Spectral gap of a quantum graph with nine vertices and 16 wires

The wires are BI, CE, DE, EF, EH, HI of length 1; AI, BC, BD, DG, FG, GH of length 2; AB of length 3; AD, CI, FH of length 4. The Hamiltonian is −d²/dx², with ψ continuous and outgoing slopes that add up to zero at each vertex, so λ₁ = 0. Bound the gap λ₂. How far does it fall when a wire is cut at its midpoint?

Bounds are rounded outwards (lower ones down, upper ones up). Percentages and ratios come from the printed bounds.

No single cut disconnects the graph, so rearrangement compares it with a ring of the same length 33: λ₂ ≥ 4π²/1089 ≥ 0.0362.

From above, take ψ linear on each wire, with A = 11, B = 5, C = 0, D = −1, E = −4, F = −9, G = −8, H = −4, I = 3.

wire | ℓ | ∫ψ′² | ∫ψ | ∫ψ²
AB | 3 | 12 | 24 | 201
AD | 4 | 36 | 20 | 148
AI | 2 | 32 | 14 | 326/3
BC | 2 | 25/2 | 5 | 50/3
BD | 2 | 18 | 4 | 14
BI | 1 | 4 | 4 | 49/3
CE | 1 | 16 | −2 | 16/3
CI | 4 | 9/4 | 6 | 12
DE | 1 | 9 | −5/2 | 7
DG | 2 | 49/2 | −9 | 146/3
EF | 1 | 25 | −13/2 | 133/3
EH | 1 | 0 | −4 | 16
FG | 2 | 1/2 | −17 | 434/3
FH | 4 | 25/4 | −26 | 532/3
GH | 2 | 8 | −12 | 224/3
HI | 1 | 49 | −1/2 | 13/3
all | 33 | 255 | −5/2 | 1039

With its mean removed, λ₂ ≤ 255/(1039 − (−5/2)²/33) = 33660/137123 ≤ 0.2455.

On all such functions, ∫ψ′² − 0.24∫ψ² has the diagonal (0.3633, 1.693, 1.19, 1.53, 3.68, 1.19, 1.02, 2.11, 2.11) and the off-diagonals −1.04 for ℓ = 1, −0.58 for ℓ = 2, −0.4533 for ℓ = 3 and −0.41 for ℓ = 4. Of its pivots 0.363, 1.13, 0.892, −0.343, 10.8, 1.09, 1.16, 1.60, 0.366, one is negative, so these functions' gap exceeds 0.24. The rest of a general ψ vanishes at the vertices, adds its energy without a cross term, and costs at least π²/16. By Cauchy–Schwarz, 1/λ₂ ≤ 1/0.24 + 16/π², so λ₂ ≥ 0.1727. Dividing the wires into equal elements, the same two arguments give:

length | nodes | lower | upper | width/upper | time
1 | 26 | 0.2059 | 0.2103 | 2.1% | 3 ms
1/2 | 59 | 0.2065 | 0.2077 | 0.58% | 5 ms
1/4 | 125 | 0.20666 | 0.20694 | 0.14% | 10 ms
1/8 | 257 | 0.206696 | 0.206765 | 0.033% | 60 ms

On a wire of length ℓ, a solution of energy k² is fixed by its end values, which allows an exact count. The number of levels below k² is Σ⌊kℓ/π⌋ plus the number of negative Gaussian pivots of the vertex matrix with diagonal Σ cot kℓ and off-diagonals −1/sin kℓ.

Here every kℓ is below π, so only the pivots count.

k | pivots, A to I | count
0.45465 | 0.735, 2.39, 1.90, −2.22, 12.6, 2.16, 2.31, 2.36, 0.00079 | 1
0.45466 | 0.735, 2.39, 1.90, −2.22, 12.6, 2.16, 2.31, 2.36, −0.0025 | 2

The count alone gives 0.2067066 ≤ λ₂ ≤ 0.2067158, and its lower bound is 5.7 times the first one.

A cut only removes a constraint, so it cannot raise λ₂. The same count is repeated for each wire.

cut | trial ψ at its vertices | new λ₂ ≥ | new λ₂ ≤ | change of midpoint
AD | 11, −1 | 0.14485 | 0.14486 | −30%
AI | 11, 3 | 0.14403 | 0.14404 | −30%
DG | −1, −8 | 0.16342 | 0.16343 | −21%
HI | −4, 3 | 0.11914 | 0.11915 | −42%
AB | 11, 5 | 0.17420 | 0.17421 | −16%
BD | 5, −1 | 0.18016 | 0.18017 | −13%
BC | 5, 0 | 0.18463 | 0.18464 | −11%
EF | −4, −9 | 0.14664 | 0.14665 | −29%
FH | −9, −4 | 0.19510 | 0.19511 | −5.6%
CE | 0, −4 | 0.14320 | 0.14321 | −31%
GH | −8, −4 | 0.19420 | 0.19421 | −6.1%
CI | 0, 3 | 0.19998 | 0.19999 | −3.3%
DE | −1, −4 | 0.17318 | 0.17319 | −16%
BI | 5, 3 | 0.19921 | 0.19922 | −3.6%
FG | −9, −8 | 0.20351 | 0.20352 | −1.5%
EH | −4, −4 | 0.20572 | 0.20573 | −0.48%

Among these, the largest fall is 42%, for HI.